Making a bootstrap see the offset charge of a loop of three Josephson junctions

Superconducting islands 1 and 2 and the ground, 0, are joined by the junctions 1–0 (area 0.75), 1–2 and 2–0. A junction of the default area, 1, has capacitance C and Josephson energy 0.5, in units of e²/2C. H = 4(n − g)ᵀc⁻¹(n − g) + V, where c is the capacitance matrix in units of C, nⱼ = −i ∂/∂φⱼ counts Cooper pairs, with no cut-off, the offset charges are g = (0.5, 0.25), and
  V = −0.375 cos φ₁ − 0.5 cos φ₂ − 0.5 cos(φ₁ − φ₂).
Bound the ground energy E₀.

Bounds, including those on the charging energy, ε and the shift, are rounded outwards (lower ones down, upper ones up). Gaps and percentages come from the printed numbers.

Here c = [1.75, −1; −1, 2], so the charging energy at g = 0 is 3.2n₁² + 3.2n₁n₂ + 2.8n₂². With the offsets it is 3.2n₁² + 3.2n₁n₂ + 2.8n₂² − 4n₁ − 3n₂ + 1.375. With uⱼ = exp(iφⱼ), n − g has the same commutators as n, so squares alone can't prove more than the ground energy at g = 0. But charges are integers, which makes each of these products P nonnegative:
  n₁(n₁ − 1), n₂(n₂ − 1), (n₁ + n₂)(n₁ + n₂ − 1), (n₁ − n₂)(n₁ − n₂ − 1)

Subtracting
  1.7n₁(n₁ − 1) + 0.1n₂(n₂ − 1) + 0.4(n₁ + n₂)(n₁ + n₂ − 1)
leaves the charging energy 1.1n₁² + 2.4n₁n₂ + 2.3n₂² − 1.9n₁ − 2.5n₂ + 1.375, which is at least 0.5084 for all real n. Its offset can only raise the energy, so E₀ ≥ 0.5084 + min ε, where ε is the local energy of any exp F under 1.1n₁² + 2.4n₁n₂ + 2.3n₂² + V. Take
  F = 0.31 cos φ₁ + 0.14 cos φ₂ + 0.39 cos(φ₁ − φ₂)
  ∂₁F = −0.31 sin φ₁ − 0.39 sin(φ₁ − φ₂)
  ∂₂F = −0.14 sin φ₂ + 0.39 sin(φ₁ − φ₂)
  ε = −0.151445 − 0.09406 cos φ₁ − 0.16591 cos φ₂ + 0.052855 cos 2φ₁ + 0.05208 cos(φ₁ + φ₂) − 0.16208 cos(φ₁ − φ₂) + 0.02254 cos 2φ₂ − 0.01209 cos(2φ₁ − φ₂) + 0.06006 cos(φ₁ − 2φ₂) + 0.07605 cos(2φ₁ − 2φ₂)
A sum of squares proves ε ≥ −0.45, so E₀ ≥ 0.0584. On the charge states (0, 0), (0, 1), (1, −1), (1, 0), (1, 1),
  H = [1.375, −0.25, −0.25, −0.1875, 0; −0.25, 1.175, 0, −0.25, −0.1875; −0.25, 0, 3.175, −0.25, 0; −0.1875, −0.25, −0.25, 0.575, −0.25; 0, −0.1875, 0, −0.25, 3.575],
and the vector (0.32, 0.42, 0.12, 1, 0.1) gives E₀ ≤ 0.355.

Level L imposes ⟨O†O⟩ ≥ 0 on products of up to L of V's exponentials, or up to L − 1 and one charge, and ⟨O†PO⟩ ≥ 0 on products of up to L − 1. The duals are checked exactly. The gap is the distance to the best upper bound, relative to the shift E₀(g) − E₀(0) ≈ 0.453.

L | free moments | lower bound without P | with P | gap | seconds
1 | 20 | −0.25 | 0.07 | 0.57 | 0.02
2 | 98 | −0.1276 | 0.3198 | 0.017 | 0.3
3 | 248 | −0.125905 | 0.327358 | 1.9×10⁻⁴ | 6

A trial state with all |nⱼ| ≤ 15 gives E₀ ≤ 0.327442. At g = 0, the last bound without P and a similar trial state put E₀(0) in [−0.125905, −0.125888], so the shift lies in [0.453246, 0.453347]. At level 2 the heaviest term with P is about 1.4 O†PO, with P = n₁(n₁ − 1) and O ≈ 1 + 0.1u₂⁻¹ − 0.1u₁u₂⁻¹, rounded to tenths and without any smaller terms.

kept at level 2 (selected cases) | lower bound | part of the full gain
no P | −0.1276 | 0%
only ⟨P⟩ ≥ 0 | 0.2072 | 74.8%
only single islands' P | 0.2593 | 86.5%
only P = n₁(n₁ − 1) | 0.2447 | 83.2%
only P = n₂(n₂ − 1) | −0.0204 | 24.0%
only P = (n₁ + n₂)(n₁ + n₂ − 1) | −0.0021 | 28.1%
everything | 0.3198 | 100%

The last optimum without P has ⟨n⟩ = g, and its least ⟨P⟩ is ⟨n₁(n₁ − 1)⟩ = −0.22, which no integer charge allows.

As the first offset varies, with the products P shifted to follow it:

g₁ | E₀, from level 2 and a trial state
0 | [0.0225, 0.0263]
0.2 | [0.2480, 0.2543]
0.4 | [0.4246, 0.4336]
0.6 | [0.1781, 0.1832]
0.8 | [−0.0049, −0.0012]